Solvable potentials from below for a quartic single well

(a) A particle on the line has H = −d²/dx² + V with V = 9x⁴ + x³/4 − x/4 (ħ²/2m = 1). E₀ < E₁ < … are its levels. Bound the first levels from below, each by its own solvable potential, and enclose the spacing E₁ − E₀.
(b) As in (a), with V = 9x⁴ + x³/4 − 9x.

Bounds are rounded outwards (lower ones down, upper ones up). Percentages and bounds on E₁ − E₀ come from the rounded numbers as printed.

(a) By the min–max principle, V ≥ V₀ + C everywhere puts each level at least C above the matching level of V₀. The best V₀ can differ for each n.

Level n = 0. The harmonic potential V₀ = 4x² has levels eₙ = 2(2n + 1). Since
  V − V₀ + 3/5 = 9x⁴ + x³/4 − 4x² − x/4 + 3/5 = 9(x² + x/72 − 1/4)² + (15/64)(x − 2/5)² + 19x²/72 ≥ 0
min–max gives E₀ ≥ 2 − 3/5 = 7/5.

Level n = 1. The harmonic potential V₀ = 196x²/25 has levels eₙ = (14/5)(2n + 1). Since
  V − V₀ + 37/20 = 9x⁴ + x³/4 − 196x²/25 − x/4 + 37/20 = 9(x² + x/72 − 9/20)² + (11/64)(x − 2/5)² + 311x²/3600 ≥ 0
min–max gives E₁ ≥ 42/5 − 37/20 = 131/20.

Level n = 2. The harmonic potential V₀ = 49x²/4 has levels eₙ = (7/2)(2n + 1). Since
  V − V₀ + 13/3 = 9x⁴ + x³/4 − 49x²/4 − x/4 + 13/3 = (x + 5/6)²[9(x − 59/72)² + 5/576] + (1/32)(x − 3/2)² + 13/216 ≥ 0
min–max gives E₂ ≥ 35/2 − 13/3 = 79/6.

Upper bounds. The eigenvalues of H on any two-dimensional subspace, its Ritz values, lie above E₀ and E₁ in turn. Take φ = e^(−7x²/4) and the orthogonal χ = xφ. Matrix elements are taken as (g, Hh) = ∫(g′h′ + Vgh). Averaging over the normalized φ², x is Gaussian with mean 0 and variance 1/7, so ⟨x⟩ = 0, ⟨x²⟩ = 1/7, ⟨x³⟩ = 0, ⟨x⁴⟩ = 3/49, ⟨x⁵⟩ = 0 and ⟨x⁶⟩ = 15/343. Then
  (φ, Hφ) = ⟨9x⁴ + x³/4 + 49x²/4 − x/4⟩ = 27/49 + 7/4 = 451/196
  (φ, Hχ) = ⟨9x⁵ + x⁴/4 + 49x³/4 − x²/4 − 7x/2⟩ = 3/196 − 1/28 = −1/49
  (χ, Hχ) = ⟨9x⁶ + x⁵/4 + 49x⁴/4 − x³/4 − 7x² + 1⟩ = 135/343 + 3/4 − 1 + 1 = 1569/1372
  ‖χ‖² = ⟨x²⟩ = 1/7
The Ritz values solve (E − 451/196)(E − 1569/196) = 1/343, so E₀ ≤ 505/98 − √((559/196)² + 1/343) < 2.31 and E₁ ≤ 505/98 + √((559/196)² + 1/343) < 8.01.

So 1.40 ≤ E₀ ≤ 2.31 and 6.55 ≤ E₁ ≤ 8.01, which gives 4.24 ≤ E₁ − E₀ ≤ 6.61. Numerically (not certified) the levels are 2.205, 7.904 and 15.508, so the lower bounds 1.40, 6.55 and 13.16 miss by 14%, 24% and 41% of the first spacing.

(b) Level n = 0. The harmonic potential V₀ = 121x²/16 − 121x/16 has levels eₙ = (11/4)(2n + 1) − 121/64. Since
  V − V₀ + 13/5 = 9x⁴ + x³/4 − 121x²/16 − 23x/16 + 13/5 = 9(x² + x/72 − 1/2)² + (315/256)(x − 8/15)² + 473x²/2304 ≥ 0
min–max gives E₀ ≥ 55/64 − 13/5 = −557/320.

Level n = 1. The harmonic potential V₀ = 49x²/4 − 49x/6 has levels eₙ = (7/2)(2n + 1) − 49/36. Since
  V − V₀ + 24/5 = 9x⁴ + x³/4 − 49x²/4 − 5x/6 + 24/5 = (x − 5/6)²[9(x + 61/72)² + 227/576] + x²/16 + 347/8640 ≥ 0
min–max gives E₁ ≥ 329/36 − 24/5 = 781/180.

Level n = 2. The harmonic potential V₀ = 121x²/9 − 242x/27 has levels eₙ = (11/3)(2n + 1) − 121/81. Since
  V − V₀ + 16/3 = 9x⁴ + x³/4 − 121x²/9 − x/27 + 16/3 = 9(x² + x/72 − 3/4)² + (31/576)(x + 130/93)² + 416/2511 ≥ 0
min–max gives E₂ ≥ 1364/81 − 16/3 = 932/81.

Upper bounds. Take φ = e^(−2(x − 1/4)²) and the orthogonal χ = (x − 1/4)φ. Averaging over the normalized φ², x is Gaussian with mean 1/4 and variance 1/8, so ⟨x⟩ = 1/4, ⟨x²⟩ = 3/16, ⟨x³⟩ = 7/64, ⟨x⁴⟩ = 25/256, ⟨x⁵⟩ = 81/1024 and ⟨x⁶⟩ = 331/4096. Then
  (φ, Hφ) = ⟨9x⁴ + x³/4 + 16x² − 17x + 1⟩ = 225/256 + 7/256 + 3 − 17/4 + 1 = 21/32
  (φ, Hχ) = ⟨9x⁵ − 2x⁴ + 255x³/16 − 21x² + 5x/4 + 3/4⟩ = 729/1024 − 25/128 + 1785/1024 − 63/16 + 5/16 + 3/4 = −315/512
  (χ, Hχ) = ⟨9x⁶ − 17x⁵/4 + 263x⁴/16 − 1599x³/64 + 5x²/2 + 39x/16 + 9/16⟩ = 2979/4096 − 1377/4096 + 6575/4096 − 11193/4096 + 15/32 + 39/64 + 9/16 = 463/512
  ‖χ‖² = ⟨x² − x/2 + 1/16⟩ = 3/16 − 1/8 + 1/16 = 1/8
The Ritz values solve (E − 21/32)(E − 463/64) = 99225/32768, so E₀ ≤ 505/128 − √((421/128)² + 99225/32768) < 0.3 and E₁ ≤ 505/128 + √((421/128)² + 99225/32768) < 7.7.

So −1.8 ≤ E₀ ≤ 0.3 and 4.3 ≤ E₁ ≤ 7.7, which gives 4.0 ≤ E₁ − E₀ ≤ 9.5. Numerically (not certified) the levels are 0.06, 7.43 and 15.18, so the lower bounds −1.8, 4.3 and 11.5 miss by 25%, 42% and 50% of the first spacing.